Pair binding on a seven-site cluster with 13 bonds in the repulsive Hubbard model, over a range of U

The seven sites have one orbital each, and the 13 bonds are 1–2–…–7, 1–3, 1–5, 1–7, 2–4, 2–6, 3–6 and 4–7. The Hamiltonian is H = −t Σ hᵢⱼ + U Σ nᵢ↑nᵢ↓, where hᵢⱼ = Σσ (c†ᵢσ cⱼσ + h.c.) hops along a bond. Here t = 1, so energies are in units of t.

E(N) is the lowest energy of this finite model with N electrons, and Δ = E(10) + E(8) − 2E(9) is negative when a pair binds. What is its sign throughout 1.5 ≤ U ≤ 3?

Lower bounds are rounded down, intervals where Δ's sign is proved are rounded inwards, and those that contain a change of sign outwards. Percentages come from the printed intervals.

The one-electron levels are −3.764, −0.490, 0 (three times), 1 and 3.254, so nine free electrons leave an open shell, with five in the three orbitals at 0. Values on a grid prove nothing in between, but each E is a minimum of functions linear in U, and so is concave. It therefore lies above the chord through any two lower bounds, between their points, and below the straight line ⟨H(U)⟩ of any one trial state, whose slope is that state's number of doubly occupied sites. The lower bounds below come from verified Cholesky factorizations (the numbers of multiplets are 1225 for N = 8, 735 for N = 9 and 441 for N = 10; 2.0 s in all), and the lines from the lowest state at each point, rounded upwards.

U | E(8) ≥ | line above E(8) | E(9) ≥ | line above E(9) | E(10) ≥ | line above E(10)
1.5 | −5.4971 | −8.3039 + 1.8713U | −4.2070 | −8.349 + 2.7614U | −2.9158 | −8.3553 + 3.6265U
1.7 | −5.1263 | −8.2496 + 1.8374U | −3.6575 | −8.3052 + 2.7341U | −2.1932 | −8.3108 + 3.5986U
2 | −4.5825 | −8.1583 + 1.788U | −2.8448 | −8.1601 + 2.6577U | −1.1199 | −8.2338 + 3.557U
2.2 | −4.2282 | −8.0914 + 1.7561U | −2.3167 | −8.0881 + 2.6235U | −0.4113 | −8.1761 + 3.5296U
2.35 | −3.9665 | −8.0383 + 1.7328U | −1.9251 | −8.0306 + 2.5982U | 0.1166 | −8.1298 + 3.5092U
2.5 | −3.7083 | −7.983 + 1.7099U | −1.5372 | −7.9704 + 2.5733U | 0.6415 | −8.0811 + 3.4891U
2.6 | −3.5381 | −7.9449 + 1.695U | −1.2807 | −7.9289 + 2.5571U | 0.9897 | −8.0474 + 3.4759U
2.66 | −3.4366 | −7.9216 + 1.6862U | −1.1314 | −7.1683 + 2.2696U | 1.1887 | −7.2811 + 3.1842U
3 | −2.8717 | −7.7844 + 1.6376U | −0.3638 | −7.1029 + 2.2465U | 2.2688 | −7.2398 + 3.1696U

The lines above E(9) from U = 2.66 and 3 meet at U ≈ 2.83117, at a height of −0.7427. The rival chord, under the mean of E(8) and E(10), is at −0.7099 there and clears both ends too, so Δ > 0 on that whole interval. Between U = 2.5 and 2.35, the chord under the mean of E(8) and E(10) minus the line −7.9704 + 2.5733U above E(9) goes from 0.00375 to −0.001805, which gives Δ > 0 from 2.5 down to 2.399. Between U = 1.7 and 1.5, the chord under E(9) minus the line −8.2802 + 2.718U above the mean of E(8) and E(10) goes from 0.0021 to −0.0038, which gives Δ < 0 from 1.7 down to 1.629. The points were chosen one at a time, each near the middle of a stretch that was still open, skipping any where Δ is numerically near 0 at both ends. Using every interval's chords and the lines from its two ends, they decide this much:

point added | proved | share of the range left open
1.5 and 3 | Δ > 0 on (1.5, 1.502) and (2.827, 3) | 88%
2 | Δ > 0 on (1.5, 1.508) and (2.796, 3); Δ < 0 on (1.88, 2.032) | 76%
2.5 | Δ > 0 on (1.5, 1.508), (2.44, 2.534) and (2.716, 3); Δ < 0 on (1.88, 2.109) | 59%
1.7 | Δ > 0 on (1.5, 1.516), (2.44, 2.534) and (2.716, 3); Δ < 0 on (1.629, 2.109) | 42%
2.2 | Δ > 0 on (1.5, 1.516), (2.422, 2.534) and (2.716, 3); Δ < 0 on (1.629, 2.262) | 30%
2.6 | Δ > 0 on (1.5, 1.516), (2.422, 2.649) and (2.666, 3); Δ < 0 on (1.629, 2.262) | 19%
2.35 | Δ > 0 on (1.5, 1.516), (2.36, 2.649) and (2.666, 3); Δ < 0 on (1.629, 2.311) | 12%
2.66 | Δ > 0 on (1.5, 1.516) and (2.36, 3); Δ < 0 on (1.629, 2.311) | 11%

Δ changes sign somewhere in 1.516 ≤ U ≤ 1.629. Δ changes sign somewhere in 2.311 ≤ U ≤ 2.360. Repulsion alone thus binds a pair here: at U = 2, two copies of the cluster gain at least 0.0125 (in units of t) by holding 8 and 10 electrons instead of 9 each.